Raising a lower bound with T1 and T2 operators, a few at a time: two N–H σ bonds and two lone pairs of triazene with the three bonds at N1 in one plane, with one electron added

Triazene (H₃N₃, SMILES NN=N, with its heavy atoms numbered from the left), with the three bonds at N1 in one plane. Bond lengths in Å: N1–H4 1.02; N1–H5 1.00. We keep 8 electrons in 6 localized RHF/6-31G* orbitals, and freeze the other 16. Filled in the mean field: 1 = σ(N1–H5), 2 = σ(N1–H4), 3 = sp(N2), 4 = p(N1). Empty: 5 = σ*(N1–H4), 6 = σ*(N1–H5).

Let a_p and b_p remove an up and a down electron from orbital p, and E_pq = a_p†a_q + b_p†b_q. Then H = Σ h_pq E_pq + ½ Σ (pq|rs) (E_pq E_rs − δ_qr E_ps) is defined by these rounded integrals, with h_pq = h_qp and (pq|rs) = (qp|rs) = (rs|pq). Any others are set to zero. That can drop small repulsion integrals, apart from their mean field, which we add to h. With that and the rounding, this H is only a model of the active space. Energies are in millihartree.
h11 = −4224, h22 = −4136, h33 = −3175, h44 = −3822, h55 = −2984, h66 = −2998, h12 = −203, h13 = −39, h15 = 22, h16 = −586, h23 = 97, h25 = −606, h26 = 9, h35 = 32, h36 = −32, h56 = 47
(11|11) = 786, (11|22) = 471, (11|33) = 295, (11|44) = 545, (11|55) = 449, (11|66) = 687, (22|22) = 773, (22|33) = 268, (22|44) = 538, (22|55) = 681, (22|66) = 441, (33|33) = 781, (33|44) = 336, (33|55) = 266, (33|66) = 276, (44|44) = 611, (44|55) = 492, (44|66) = 491, (55|55) = 665, (55|66) = 418, (66|66) = 671
(12|12) = 18, (14|14) = 50, (15|15) = 22, (16|16) = 167, (23|23) = 3, (24|24) = 49, (25|25) = 167, (26|26) = 22, (34|34) = 4, (35|35) = 11, (36|36) = 2, (45|45) = 22, (46|46) = 23, (56|56) = 19
(11|12) = 19, (11|13) = −12, (11|15) = −14, (11|16) = 63, (11|23) = −8, (11|25) = 121, (11|26) = 32, (11|35) = −10, (11|36) = 10, (11|56) = −11, (22|12) = 22, (22|15) = 32, (22|16) = 118, (22|25) = 62, (22|26) = −16, (22|35) = −32, (22|36) = 11, (22|56) = −10, (33|12) = −9, (33|13) = 4, (33|15) = −19, (33|16) = 35, (33|23) = −10, (33|25) = 42, (33|26) = −11, (33|35) = 60, (33|36) = −15, (33|56) = −19, (44|12) = 19, (44|15) = −3, (44|16) = 129, (44|23) = −14, (44|25) = 130, (44|26) = −4, (44|35) = −12, (44|36) = 6, (44|56) = −22, (55|12) = 13, (55|15) = 24, (55|16) = 113, (55|23) = 3, (55|25) = 14, (55|26) = −13, (55|35) = −32, (55|36) = 8, (55|56) = −12, (66|12) = 9, (66|13) = −10, (66|15) = −14, (66|16) = 8, (66|23) = −8, (66|25) = 112, (66|26) = 26, (66|35) = −10, (66|36) = 12, (66|56) = −12
(12|15) = 15, (12|16) = 16, (12|23) = 2, (12|25) = 15, (12|26) = 14, (12|56) = 12, (13|16) = 3, (13|26) = −2, (14|24) = 26, (14|45) = 12, (14|46) = 28, (15|23) = 3, (15|25) = −8, (15|26) = 11, (15|35) = −2, (15|56) = 16, (16|23) = −4, (16|25) = 54, (16|26) = −11, (16|35) = −4, (16|36) = −3, (16|56) = −14, (23|25) = −14, (23|26) = 3, (23|56) = 3, (24|34) = −3, (24|45) = 27, (24|46) = 12, (25|35) = 6, (25|36) = 3, (25|56) = −13, (26|35) = 2, (26|56) = 16, (34|45) = −2, (35|36) = −3, (45|46) = 6

Here we add one electron, and keep the same orbitals and geometry.

E₀ is the lowest energy of this finite-basis H for 9 electrons with total spin 1/2. ⟨H⟩ is linear in the moments γ_pq = ⟨E_pq⟩ and Γ(pq|rs) = ⟨E_pq E_rs⟩ − δ_qr γ_ps, the spin-free one- and two-electron reduced density matrices (RDMs). As H is real, we can take the state to be real, with γ_pq = γ_qp and Γ(pq|rs) = Γ(rs|pq) = Γ(qp|sr). Minimizing ⟨H⟩ over all values of the moments that meet a chosen set of necessary conditions is a semidefinite program, and gives a lower bound (the variational 2-RDM method, or bootstrap).

Our operators are the excitations E_pq, the triplet excitations M_pq = √6 b_p†a_q, the singlet pairs S_pq = b_q a_p + b_p a_q, the triplet pairs T_pq = √6 a_q a_p, the hole pairs S† and T†, and c_p = √2 a_p and c†. The square roots only clear fractions. Averaging a state over all directions of its spin leaves γ and Γ unchanged, so we always do so, for trial states too. Then γ and Γ determine the averages of our operators' products, through ⟨a_p†a_q⟩ = γ_pq/2, ⟨a_p†b_r†b_s a_q⟩ = [2Γ(pq|rs) + Γ(ps|rq)]/6 and ⟨a_p†a_r†a_s a_q⟩ = [Γ(pq|rs) − Γ(ps|rq)]/6, and the same with a and b exchanged.

The N-representability conditions that we impose are:
- Sum rules, two for the number of electrons and one for the total spin: Σ γ_pp = 9, Σ_r Γ(pq|rr) = 8γ_pq and Σ Γ(pq|qp) = −24.
- The square O†O has ⟨O†O⟩ ≥ 0 for every real combination O of the operators in a chosen basis, so that their moment matrix ⟨A†B⟩ is positive semidefinite. It has a block for each type of operator, and the constant 1 counts as type E. Complete blocks give the P (S, T), Q (S†, T†) and G (E, M) conditions.

For a cubic operator O, the three-body terms cancel in the anticommutator {O†, O} = O†O + OO†, which we take as its square. So ⟨{O†, O}⟩ ≥ 0 is one more condition on the same moments (Erdahl). Cubic operators in the basis get blocks of their own, with entries ⟨{A†, B}⟩. The blocks Ec and Ma hold the products E_pq c_r (spin 1/2) and M_pq a_r (spin 3/2), and if complete they give the T2 condition. Sc and Ta hold S_pq c_r (spin 1/2) and T_pq a_r (spin 3/2), and give T1. Not all are independent, as S_pq c_r + S_qr c_p + S_rp c_q = 0.

This H is small enough to diagonalize, so we do that first. To make a trial state, we take the main kets of the exact lowest state, and optimize and round their amplitudes. This trial state, which we don't normalize, gives an upper bound. In its kets, pq creates the singlet pair a_p†b_q† + a_q†b_p†, pp creates a_p†b_p†, and a lone p creates a_p†.
ψ = 500|11 22 33 44 5⟩ + 473|11 22 33 44 6⟩ − 41|16 22 33 44 5⟩ − 40|22 33 44 66 5⟩ − 39|11 25 33 44 6⟩ − 37|11 33 44 55 6⟩ + 20|11 33 44 66 2⟩ + 20|22 33 44 55 1⟩ + 18|25 33 44 66 1⟩ + 17|16 33 44 55 2⟩ − 12|11 22 44 55 3⟩ + 9|15 33 44 66 2⟩ − 9|22 33 44 66 1⟩ + 8|26 33 44 55 1⟩ − 7|11 33 44 66 5⟩ − 6|11 22 33 66 5⟩ − 6|11 33 44 55 2⟩ − 6|22 33 44 55 6⟩ − 5|11 22 33 55 6⟩ + 5|11 22 35 44 6⟩ + 5|11 22 44 66 3⟩ − 2|11 22 44 55 6⟩ + 2|11 23 44 55 6⟩ − 2|13 22 44 66 5⟩ − 2|33 44 55 66 1⟩ − 2|33 44 55 66 2⟩
Its energy is U ≈ −17740.743, and its correlation energy, counted from the determinant of its most occupied natural orbitals, is 26. The orbitals hold 1.98, 1.99, 2.00, 2.00, 0.54 and 0.49 electrons. By the gap we mean U minus the lower bound, and by a gain or loss a rise or fall of the lower bound. We also use E₀ to judge our progress and decide when to stop.

We start with every linear and quadratic operator in the basis. The bound is then −17744.28.

At each step we look for single operators or small groups that would rule out the current minimizer, and shortlist them, mainly by cheap estimates that use ψ. We try each candidate by solving again, and keep the one that raises the bound most per operator. Those that we show or work through are picked afterwards: the winner, and a sample that favours large gains and violations. Choices are made before rounding, and ties or very near ties are broken arbitrarily. Gains, losses and computed bounds follow from the rounded gaps, so a very small gain or loss shows as zero. Moments, matrix entries, weights and other diagnostics are each rounded from unrounded values, so they can disagree in the last digits, or show as zero when small. Numbers are computed in floating point unless they are called proved. Proved bounds are rounded outwards, and the windows between them come from the printed numbers, as do percentages. By the minimizer we mean the optimal moments, taken near their analytic centre if they aren't unique.

The dual solution is a certificate: it writes ⟨H⟩ as the bound plus nonnegative terms, such as weighted squares. A term's slack is its value in ψ, so the slacks add up to the gap and show where the bound, or ψ, falls short. In a tight certificate, an operator's square can therefore have a large weight only if the operator nearly annihilates ψ. A certificate's split into squares isn't unique, so squares that we quote in different places can come from different splits. If a square averages to −v at the minimizer, forcing it up to zero should raise the bound by about kv²/2, where k is its stiffness. A new operator often gains more than that, since it allows other squares too. One extra solve gives the stiffness of every square: 1/k = gᵀ(∇²Φ)⁻¹g, where g is the gradient of that average with respect to the independent moments, and Φ = −μ Σ log det is the interior-point solver's barrier, summed over the blocks and scalar inequalities, at the central path's point with μ = gap/200.

Step 1. The gap is 3.54. We try 12 candidates, and show 5.
Slack in each block or other part of the certificate, leaving out any that rounds to zero: E 1.66, M 0.56, S 0.60, S† 0.33, T† 0.39.
Terms with most slack, taking at most one from each block: the square of E16 − 0.76 E25 + 0.63 E55 − 0.61 E66 + … with weight 80 has 0.9; the square of S55 + 0.91 S66 + 0.47 S56 + 0.07 S26 + … with weight 26 has 0.45.
(a) The minimizer has Γ(12|56) = −0.008 (−0.003 in ψ; coefficient 24 in ⟨H⟩, counting every term with this moment) and Γ(25|52) = −0.5195 (−0.5223 in ψ; coefficient 167 in ⟨H⟩). For A = M22a5, B = M11a6 and C = M12a6,
⟨{A†, A}⟩ = 3γ22 − 3Γ(22|22) − Γ(22|55) − 2Γ(25|52) = 0.0026
⟨{A†, B}⟩ = 0, ⟨{B†, B}⟩ = 3γ11 − 3Γ(11|11) − Γ(11|66) − 2Γ(16|61) = 0.0028
⟨{A†, C}⟩ = −2Γ(12|56) − Γ(16|52) = 0.0092, ⟨{B†, C}⟩ = −3Γ(11|12) + Γ(12|66) − Γ(16|62) = 0.0083, ⟨{C†, C}⟩ = 3γ11 − 2Γ(11|22) − 2Γ(11|66) − Γ(12|21) − Γ(16|61) + Γ(22|66) − Γ(26|62) = 0.033
So O = A + 0.9B − 0.5C has ⟨{O†, O}⟩ = −0.0036, against 0.014 in ψ.
Adding M11a6, M12a6 and M22a5 would give the enlarged matrix the lowest eigenvalue −0.0017, whose eigenvector's square has stiffness 17000, which suggests a gain of 0.02. They gain 0.02, though none of them helps alone.
(b) The minimizer has γ66 = 0.4923 (0.4892 in ψ) and Γ(11|56) = 0.965 (0.976 in ψ; coefficient −22 in ⟨H⟩). For A = S66c1, B = S56c1 and C = S25c1,
⟨{A†, A}⟩ = 8 − 4γ11 − 8γ66 + 4Γ(11|66) + 4Γ(66|66) = 0.007
⟨{A†, B}⟩ = −4γ56 + 2Γ(11|56) + 4Γ(56|66) = −0.008, ⟨{B†, B}⟩ = 4 − 2γ11 − 2γ55 − 2γ66 + Γ(11|55) + Γ(11|66) + 2Γ(55|66) + 2Γ(56|65) = 0.017
⟨{A†, C}⟩ = 4Γ(26|56) = −0.115, ⟨{B†, C}⟩ = −2γ26 + Γ(11|26) + 2Γ(25|56) + 2Γ(26|55) = −0.06, ⟨{C†, C}⟩ = 4 − 2γ11 − 2γ22 − 2γ55 + Γ(11|22) + Γ(11|55) + 2Γ(22|55) + 2Γ(25|52) = 1.06
So O = A + 0.5B + 0.1C has ⟨{O†, O}⟩ = −0.015, against 0.0052 in ψ.
Adding S25c1, S56c1 and S66c1 would give eigenvalue −0.013 and stiffness 7500, so we expect 0.63. They gain 0.43, though none of them helps alone.
Gains from other candidates: S25c1 and S66c1 → 0.06; S25c1, S66c1 and S66c2 → 0.26; S66c1, S66c2 and S66c5 → 0.18.
We keep S25c1, S56c1 and S66c1. To see why S66c1 and S25c1 go together, note that S66c1|11 33 44 66 2⟩ = −2 S25c1|11 22 33 44 5⟩. These kets have amplitudes 20 and 500 in ψ, so they cancel in S66c1 + 0.08 S25c1. Its square averages to 0.0094 in ψ, against 0.016 for S66c1 alone. The new certificate has S25c1 in the square of S66c1 + 0.47 S56c1 + 0.13 S25c1, with weight 41.

Step 2. The gap is 3.11. We try 31 candidates, and show 8.
The off-diagonal moments that lower the minimizer's energy most, relative to ψ, are γ16 = −0.0659 (−0.0676 in ψ; coefficient −1172 in ⟨H⟩), Γ(16|25) = −0.072 (−0.054 in ψ; coefficient 108 in ⟨H⟩), Γ(25|25) = −0.083 (−0.072 in ψ; coefficient 167 in ⟨H⟩) and Γ(16|16) = −0.090 (−0.082 in ψ; coefficient 167 in ⟨H⟩).
The minimizer has γ66 = 0.493 (0.489 in ψ). For A = S66c1, B = S66c2, C = S66c5 and D = S22c5,
⟨{A†, A}⟩ = 8 − 4γ11 − 8γ66 + 4Γ(11|66) + 4Γ(66|66) = 0.0134
⟨{A†, B}⟩ = −4γ12 + 4Γ(12|66) = 0.0158, ⟨{B†, B}⟩ = 8 − 4γ22 − 8γ66 + 4Γ(22|66) + 4Γ(66|66) = 0.026
⟨{A†, C}⟩ = −4γ15 + 4Γ(15|66) = 0.112, ⟨{B†, C}⟩ = −4γ25 + 4Γ(25|66) = −0.026, ⟨{C†, C}⟩ = 8 − 4γ55 − 8γ66 + 4Γ(55|66) + 4Γ(66|66) = 2.08
⟨{A†, D}⟩ = 0, ⟨{B†, D}⟩ = −4Γ(26|56) = 0.10, ⟨{C†, D}⟩ = 4Γ(26|26) = −0.06, ⟨{D†, D}⟩ = 8 − 8γ22 − 4γ55 + 4Γ(22|22) + 4Γ(22|55) = 2.10
So O = A − 0.7B − 0.06C + 0.03D has ⟨{O†, O}⟩ = −0.0062, against 0.012 in ψ.
Adding S22c5, S66c2 and S66c5 would give eigenvalue −0.011 and stiffness 4600, so we expect 0.28. They gain 0.30, and separately they gain 0.00, 0.07 and 0.11.
Other candidates:
add | lowest eigenvector of the enlarged matrix | eigenvalue −v | eigenvector's square in ψ | k | kv²/2 | gain
S11c2 | 0.9 S66c1 + 0.3 S56c1 + 0.1 S25c1 + 0.011 S11c2 | −0.00081 | 0.0041 | 65000 | 0.02 | 0.04
S35c1 | 0.9 S66c1 + 0.4 S56c1 + 0.1 S25c1 + 0.017 S35c1 | −0.00030 | 0.0039 | 80000 | <0.01 | 0.02
S36c1 | 0.9 S66c1 + 0.4 S56c1 + 0.1 S25c1 + 0.018 S36c1 | −0.00030 | 0.0039 | 79000 | <0.01 | 0.02
S55c6 | S66c1 + 0.2 S56c1 + 0.1 S25c1 − 0.04 S55c6 | −0.0025 | 0.0048 | 22000 | 0.07 | 0.10
S55c6, S66c2 | 0.8 S66c1 − 0.5 S66c2 − 0.2 S56c1 − 0.06 S55c6 + … | −0.0093 | 0.0052 | 4900 | 0.21 | 0.26
S66c2, S66c5 | 0.8 S66c1 − 0.5 S66c2 − 0.2 S56c1 − 0.06 S66c5 + … | −0.0094 | 0.0050 | 4900 | 0.22 | 0.27
S66c5 | S66c1 + 0.2 S56c1 + 0.1 S25c1 − 0.04 S66c5 | −0.0027 | 0.0049 | 20000 | 0.07 | 0.11
We keep S66c2 and S66c5. The new certificate has S66c5 in the square of S66c1 − 0.39 S66c2 + 0.09 S25c1 − 0.05 S66c5 + …, with weight 43, and its cross terms with S66c5 supply −17 of the coefficient −28 of Γ(15|66) in ⟨H⟩.

Step 3. The gap is 2.839. We try 30 candidates, and show 8.
The minimizer has γ66 = 0.494 (0.489 in ψ) and Γ(11|56) = 0.970 (0.976 in ψ; coefficient −22 in ⟨H⟩). For A = S56c1, B = S66c1, C = S16c5 and D = S25c1,
⟨{A†, A}⟩ = 4 − 2γ11 − 2γ55 − 2γ66 + Γ(11|55) + Γ(11|66) + 2Γ(55|66) + 2Γ(56|65) = 0.01518
⟨{A†, B}⟩ = −4γ56 + 2Γ(11|56) + 4Γ(56|66) = −0.00413, ⟨{B†, B}⟩ = 8 − 4γ11 − 8γ66 + 4Γ(11|66) + 4Γ(66|66) = 0.0200
⟨{A†, C}⟩ = −2 + γ11 + γ55 + γ66 − Γ(11|66) + Γ(15|51) − Γ(16|61) − Γ(55|66) − Γ(56|65) = −0.0195, ⟨{B†, C}⟩ = 2γ56 + 2Γ(15|61) − 2Γ(56|66) = 0.0082, ⟨{C†, C}⟩ = 4 − 2γ11 − 2γ55 − 2γ66 + Γ(11|55) + 2Γ(11|66) + 2Γ(16|61) + Γ(55|66) = 0.045
⟨{A†, D}⟩ = −2γ26 + Γ(11|26) + 2Γ(25|56) + 2Γ(26|55) = −0.0670, ⟨{B†, D}⟩ = 4Γ(26|56) = −0.1007, ⟨{C†, D}⟩ = γ26 − Γ(11|26) − Γ(12|61) − Γ(25|56) − Γ(26|55) = 0.031, ⟨{D†, D}⟩ = 4 − 2γ11 − 2γ22 − 2γ55 + Γ(11|22) + Γ(11|55) + 2Γ(22|55) + 2Γ(25|52) = 1.062
So O = A + 0.7B + 0.2C + 0.13D has ⟨{O†, O}⟩ = −0.00069, against 0.0052 in ψ.
Adding S16c5 would give eigenvalue −0.0012 and stiffness 58000, so we expect 0.042. It gains 0.062.
Other candidates:
add | eigenvector | −v | in ψ | k | kv²/2 | gain
S11c5, S12c5, S16c5, S55c1 | 0.5 S66c1 − 0.5 S66c2 + 0.5 S16c5 − 0.3 S55c1 + … | −0.0082 | 0.0074 | 4200 | 0.14 | 0.445
S11c5, S16c5 | 0.8 S66c1 − 0.5 S66c2 + 0.3 S16c5 − 0.1 S56c1 + … | −0.0025 | 0.0049 | 36000 | 0.11 | 0.183
S11c6 | 0.7 S56c1 + 0.5 S66c2 − 0.4 S66c1 − 0.03 S11c6 + … | −0.0013 | 0.0065 | 9700 | 0.008 | 0.024
S11c6, S16c2, S16c5, S55c1 | 0.5 S66c1 − 0.5 S66c2 + 0.4 S16c5 − 0.4 S56c1 + … | −0.0080 | 0.0075 | 4000 | 0.13 | 0.401
S11c6, S16c5 | 0.8 S66c1 − 0.5 S66c2 + 0.3 S16c5 − 0.08 S56c1 + … | −0.0026 | 0.0044 | 39000 | 0.13 | 0.184
S22c1 | 0.9 S56c1 + 0.4 S66c2 − 0.1 S66c1 − 0.015 S22c1 + … | −0.0015 | 0.0075 | 6700 | 0.008 | 0.021
S25c6 | 0.6 S56c1 − 0.6 S66c1 + 0.5 S66c2 + 0.1 S25c6 + … | −0.00038 | 0.0072 | 12000 | 0.001 | 0.008
We keep S11c5, S12c5, S16c5 and S55c1. Note that S16c5|16 22 33 44 5⟩ = S11c5|11 22 33 44 5⟩. These kets have amplitudes −41 and 500 in ψ, so they cancel in S16c5 + 0.082 S11c5. Its square averages to 0.029 in ψ, against 0.044 for S16c5 alone. The new certificate has S11c5 in the square of S66c1 + 0.8 S16c5 − 0.65 S66c2 + 0.07 S11c5 + …, with weight 44, and its cross terms with S11c5 supply −26 of the coefficient −28 of Γ(16|56) in ⟨H⟩.

Step 4. The gap is 2.394. We try 30 candidates, and show 6.
Slack by part: E 1.04, M 0.39, S† 0.28, T† 0.18, Sc 0.50.
Terms with most slack: the square of E16 − 0.51 E32 − 0.46 E26 − 0.59 + … with weight 83 has 0.5; the square of S66c1 + 0.88 S16c5 − 0.79 S66c2 − 0.23 S55c1 + … with weight 28 has 0.30; the square of M25 − 0.79 M22 + 0.32 M15 − 0.31 M16 + … with weight 83 has 0.24.
The minimizer has Γ(22|55) = 1.053 (1.065 in ψ) and γ66 = 0.496 (0.489 in ψ). For A = S55c2, B = S56c1, C = S66c2 and D = S12c5,
⟨{A†, A}⟩ = 8 − 4γ22 − 8γ55 + 4Γ(22|55) + 4Γ(55|55) = 0.0152
⟨{A†, B}⟩ = 2Γ(12|65) = −0.0105, ⟨{B†, B}⟩ = 4 − 2γ11 − 2γ55 − 2γ66 + Γ(11|55) + Γ(11|66) + 2Γ(55|66) + 2Γ(56|65) = 0.0170
⟨{A†, C}⟩ = 4Γ(56|56) = −0.0072, ⟨{B†, C}⟩ = 2Γ(12|56) = −0.0125, ⟨{C†, C}⟩ = 8 − 4γ22 − 8γ66 + 4Γ(22|66) + 4Γ(66|66) = 0.035
⟨{A†, D}⟩ = 2γ15 − 2Γ(12|25) − 2Γ(15|22) − 2Γ(15|55) = 0.050, ⟨{B†, D}⟩ = γ26 − Γ(11|26) − Γ(12|61) − Γ(25|56) − Γ(26|55) = 0.032, ⟨{C†, D}⟩ = −2Γ(16|56) = −0.022, ⟨{D†, D}⟩ = 4 − 2γ11 − 2γ22 − 2γ55 + 2Γ(11|22) + Γ(11|55) + 2Γ(12|21) + Γ(22|55) = 1.04
So O = A + B + 0.5C − 0.07D has ⟨{O†, O}⟩ = −0.0046, against 0.016 in ψ.
Adding S55c2 would give eigenvalue −0.0041 and stiffness 4500, so we expect 0.038. It gains 0.130.
Other candidates:
add | eigenvector | −v | in ψ | k | kv²/2 | gain
S22c5, S26c5, S55c2 | 0.8 S55c2 − 0.4 S26c5 − 0.3 S55c1 + 0.2 S16c5 + … | −0.0066 | 0.0038 | 7700 | 0.17 | 0.410
S22c6, S26c5, S35c2, S55c2 | 0.8 S55c2 − 0.4 S26c5 − 0.3 S55c1 + 0.2 S16c5 + … | −0.0080 | 0.0020 | 8500 | 0.27 | 0.585
S22c6, S26c5, S55c2 | 0.8 S55c2 − 0.4 S26c5 − 0.3 S55c1 + 0.2 S16c5 + … | −0.0064 | 0.0039 | 7900 | 0.16 | 0.423
S26c5 | 0.5 S66c2 − 0.5 S16c5 + 0.5 S56c1 + 0.2 S26c5 + … | −0.00069 | 0.0078 | 32000 | 0.008 | 0.025
S44c1 | 0.6 S66c2 − 0.5 S66c1 − 0.5 S16c5 − 0.013 S44c1 + … | −0.0011 | 0.0064 | 41000 | 0.025 | 0.056
We keep S22c6, S26c5, S35c2 and S55c2.

Step 5. The gap is 1.809. We try 29 candidates, and show 7.
Off the diagonal, the energy is lowered most by Γ(16|25) = −0.067 (−0.054 in ψ; coefficient 108 in ⟨H⟩), Γ(16|16) = −0.089 (−0.082 in ψ; coefficient 167 in ⟨H⟩) and Γ(25|25) = −0.078 (−0.072 in ψ; coefficient 167 in ⟨H⟩).
add | eigenvector | −v | in ψ | k | kv²/2 | gain
S11c6 | 0.5 S26c5 + 0.4 S56c1 − 0.4 S16c5 + 0.1 S11c6 + … | −0.00094 | 0.0046 | 66000 | 0.029 | 0.039
S12c6 | 0.6 S55c2 − 0.6 S26c5 + 0.3 S16c5 − 0.2 S12c6 + … | −0.00073 | 0.0027 | 51000 | 0.014 | 0.027
S16c2 | 0.6 S56c1 + 0.5 S66c2 + 0.4 S26c5 − 0.2 S16c2 + … | −0.00074 | 0.0051 | 38000 | 0.010 | 0.018
S22c1 | 0.8 S56c1 + 0.4 S66c2 + 0.3 S26c5 − 0.024 S22c1 + … | −0.0020 | 0.0032 | 40000 | 0.080 | 0.094
S22c1, S44c1 | 0.7 S56c1 + 0.4 S66c2 − 0.4 S66c1 − 0.3 S16c5 + … | −0.0043 | 0.0031 | 23000 | 0.21 | 0.309
S22c1, S44c1, S44c2 | 0.6 S56c1 + 0.4 S66c2 − 0.4 S66c1 − 0.3 S16c5 + … | −0.0051 | 0.0034 | 21000 | 0.27 | 0.375
S44c1 | 0.5 S66c2 − 0.5 S66c1 − 0.4 S16c5 − 0.016 S44c1 + … | −0.0018 | 0.0044 | 61000 | 0.10 | 0.105
We keep S22c1 and S44c1.

Step 6. The gap is 1.500. We try 28 candidates, and show 6.
Terms with most slack: the square of S56c1 + 0.82 S55c2 + 0.42 S66c1 + 0.37 S16c5 + … with weight 72 has 0.38; the square of E25 + 0.88 E16 − 0.58 E15 − 0.42 E26 + … with weight 170 has 0.24; the square of M22 − 0.97 M25 + 0.78 M16 − 0.65 M11 + … with weight 31 has 0.12.
Gains from some candidates: S11c2, S44c2 and S56c2 → 0.175; S25c6 → 0.057; S36c5 → 0.004; S44c2 → 0.066; S56c2 → 0.057; S56c3 → 0.008.
A larger group can help where its members can't. So when progress is slow, we may also add many of a block's operators at once, and repeatedly drop those that the certificate needs least. Of the groups along the way that are small enough for one step (never over 14) and keep over 15% of the gain that the pruning starts with, we take the one that gains most per operator. Blocks that are hardly violated or lack fewer than four operators are left out. A dash means that the operators added gain too little to be worth pruning, or that pruning left no such group. In blocks Ec, Ma and Sc the pruning starts from only 64 of the missing operators.
block | lowest eigenvalue if complete | missing operators | gain from all | group left by pruning | its gain | per operator
Ec | −0.010 | 216 | 1.334 | – | – | –
Ma | −0.0068 | 90 | 0.590 | M11a5, M11a6, M12a6, M21a2, M21a5, M22a6, M25a6, M51a2, M51a6, M55a6, M61a2, M62a5, M65a6 | 0.237 | 0.018
Sc | −0.0043 | 75 | 0.450 | S35c1, S56c2 | 0.138 | 0.069
We keep S35c1 and S56c2.

Step 7. The gap is 1.362. We try 24 candidates, and show 6.
Gains from some candidates: S12c6 → 0.051; S16c2 → 0.039; S22c5 → 0.004; S33c1 → 0.007; S44c2 → 0.043; S55c6 → 0.034.
We again add many operators at once and prune them. In blocks Ec, Ma and Sc the pruning starts from only 64 of the missing operators.
block | lowest eigenvalue if complete | missing operators | gain from all | group left by pruning | its gain | per operator
Ec | −0.0081 | 216 | 1.212 | – | – | –
Ma | −0.0067 | 90 | 0.545 | M11a5, M12a6, M21a2, M21a5, M22a6, M51a2, M51a6, M55a6, M61a2, M62a5, M65a6 | 0.153 | 0.014
Sc | −0.0031 | 73 | 0.312 | S11c2, S44c2 | 0.119 | 0.060
We keep S11c2 and S44c2.

Step 8. The gap is 1.243. We try 24 candidates, and show 6.
Slack by part: E 0.25, M 0.15, S† 0.15, T† 0.06, Sc 0.63.
Off the diagonal, the energy is lowered most by Γ(16|25) = −0.063 (−0.054 in ψ; coefficient 108 in ⟨H⟩), Γ(25|25) = −0.077 (−0.072 in ψ; coefficient 167 in ⟨H⟩), Γ(16|16) = −0.086 (−0.082 in ψ; coefficient 167 in ⟨H⟩) and Γ(11|25) = −0.1290 (−0.1269 in ψ; coefficient 242 in ⟨H⟩).
Gains from some candidates: S12c3 → 0.007; S12c6 → 0.040; S16c2 → 0.028; S25c3 → 0.006; S55c6 → 0.040; S66c3 → 0.013.
We again add many operators at once and prune them. In blocks Ec, Ma and Sc the pruning starts from only 64 of the missing operators.
block | lowest eigenvalue if complete | missing operators | gain from all | group left by pruning | its gain | per operator
Ec | −0.0075 | 216 | 1.110 | – | – | –
Ma | −0.0066 | 90 | 0.489 | M11a2, M11a5, M12a5, M12a6, M21a2, M21a5, M21a6, M22a6, M55a6, M65a6 | 0.146 | 0.015
Sc | −0.0034 | 71 | 0.193 | S26c1, S55c6 | 0.082 | 0.041
We keep S26c1 and S55c6.

Step 9. The gap is 1.161. We try 24 candidates, and show 10.
add | eigenvector | −v | in ψ | k | kv²/2 | gain
S11c6 | 0.5 S56c1 + 0.5 S26c5 + 0.4 S66c2 + 0.09 S11c6 + … | −0.00050 | 0.0023 | 140000 | 0.018 | 0.024
S12c6 | 0.5 S26c5 + 0.4 S66c2 − 0.4 S55c2 + 0.2 S12c6 + … | −0.00088 | 0.0025 | 50000 | 0.019 | 0.033
S13c5 | 0.5 S16c5 − 0.5 S66c2 − 0.4 S26c5 + 0.008 S13c5 + … | −0.000053 | 0.0027 | 1200000 | 0.002 | 0.006
S13c6 | 0.6 S16c5 − 0.5 S66c2 + 0.4 S66c1 + 0.009 S13c6 + … | −0.000061 | 0.0030 | 960000 | 0.002 | 0.007
S16c2 | 0.4 S66c2 + 0.4 S26c5 − 0.4 S55c2 − 0.2 S16c2 + … | −0.00091 | 0.0028 | 43000 | 0.018 | 0.033
S16c3 | 0.5 S16c5 − 0.5 S66c2 + 0.5 S66c1 − 0.009 S16c3 + … | −0.000065 | 0.0022 | 1300000 | 0.003 | 0.008
S23c6 | 0.6 S26c5 − 0.5 S55c2 − 0.4 S16c5 + 0.006 S23c6 + … | −0.000027 | 0.0016 | 1200000 | <0.001 | 0.003
S25c3 | 0.6 S26c5 − 0.4 S55c2 − 0.4 S16c5 − 0.008 S25c3 + … | −0.000044 | 0.0018 | 1200000 | 0.001 | 0.005
S33c1 | 0.6 S56c2 + 0.5 S55c1 − 0.5 S56c1 + 0.003 S33c1 + … | −0.000069 | 0.0013 | 1000000 | 0.002 | 0.006
S36c5 | 0.6 S66c2 − 0.4 S16c5 + 0.4 S26c5 + 0.06 S36c5 + … | −0.000086 | 0.0025 | 580000 | 0.002 | 0.006
We keep S12c6, which takes three electrons from σ(N1–H5), σ(N1–H4) and σ*(N1–H5). Note that S12c6|11 22 33 44 6⟩ = S12c5|11 22 33 44 5⟩. These kets have amplitudes 473 and 500 in ψ, so they cancel in S12c6 − 0.95 S12c5. Its square averages to 0.038 in ψ, against 0.94 for S12c6 alone. The new certificate has S12c6 in the square of S26c5 − 0.95 S55c2 + 0.94 S56c1 + 0.4 S12c6 + …, with weight 13, and its cross terms with S12c6 supply 19 of the coefficient 32 of Γ(15|65) in ⟨H⟩.

At steps 1 and 9 we also tried adding many operators at once and pruning them, but got no better small group. With 22 operators added, the bound is −17741.871 and the gap is 1.128. We stop here, after trying one more step and undoing it, because its best candidate, M11a5, M12a6, M21a5, M22a6, M51a2, M51a6, M55a6, M61a2, M62a5 and M65a6, found by adding many operators at once and pruning them, would gain 0.156, which is only 0.016 per operator.

To judge what completing one block would gain, we can add up kv²/2 over the negative eigenvectors that it would have at the last minimizer:
block | lowest eigenvalue | Σ kv²/2 | gain
Ec | −0.0076 | 4.5 | 0.999
Ma | −0.0065 | 0.77 | 0.468
Sc | −0.00066 | 0.039 | 0.078
Ta | 0.0019 | 0 | 0.000
Completing every cubic block would leave a gap of 0.112.

To see which of the first 8 choices still matter, we take each out of the final basis in turn:
operators | gain when added | loss if removed now
S25c1, S56c1, S66c1 | 0.43 | 0.849
S66c2, S66c5 | 0.27 | 0.369
S11c5, S12c5, S16c5, S55c1 | 0.445 | 0.944
S22c6, S26c5, S35c2, S55c2 | 0.585 | 0.707
S22c1, S44c1 | 0.309 | 0.120
S35c1, S56c2 | 0.138 | 0.171
S11c2, S44c2 | 0.119 | 0.123
S26c1, S55c6 | 0.082 | 0.075

The sum-of-squares certificate for the conditions that we chose, rounded to rational numbers and verified in exact arithmetic, proves E₀ ≥ −17741.872. These are some of its main squares:
weight | operator | slack
264 | S25† + 0.42 S15† − 0.23 S22† + 0.21 S12† + … | 0.01
189 | E16 + 0.9 E25 − 0.46 E26 − 0.44 E15 + … | 0.16
73 | S56c1 + 0.49 S16c5 − 0.48 S56c2 − 0.39 S55c1 + … | 0.14
39 | S55c2 − 0.77 S26c5 − 0.34 S66c5 + 0.27 S55c6 + … | 0.09
35 | S66c1 − 0.74 S66c2 + 0.71 S16c5 + 0.6 S56c2 + … | 0.13
14 | S56c2 + 0.99 S55c1 + 0.81 S66c2 − 0.69 S16c5 + … | 0.27
Since E16 puts an electron into the nearly full σ(N1–H5), it nearly annihilates ψ, and its square averages to only 0.023 there.

With the trial state, we have proved −17741.872 ≤ E₀ ≤ −17740.743, a window of 1.129, or 4.3% of ψ's correlation energy. Our earlier diagonalization gave E₀ ≈ −17740.819, so the lower bound is off by 1.053 and the upper by 0.076.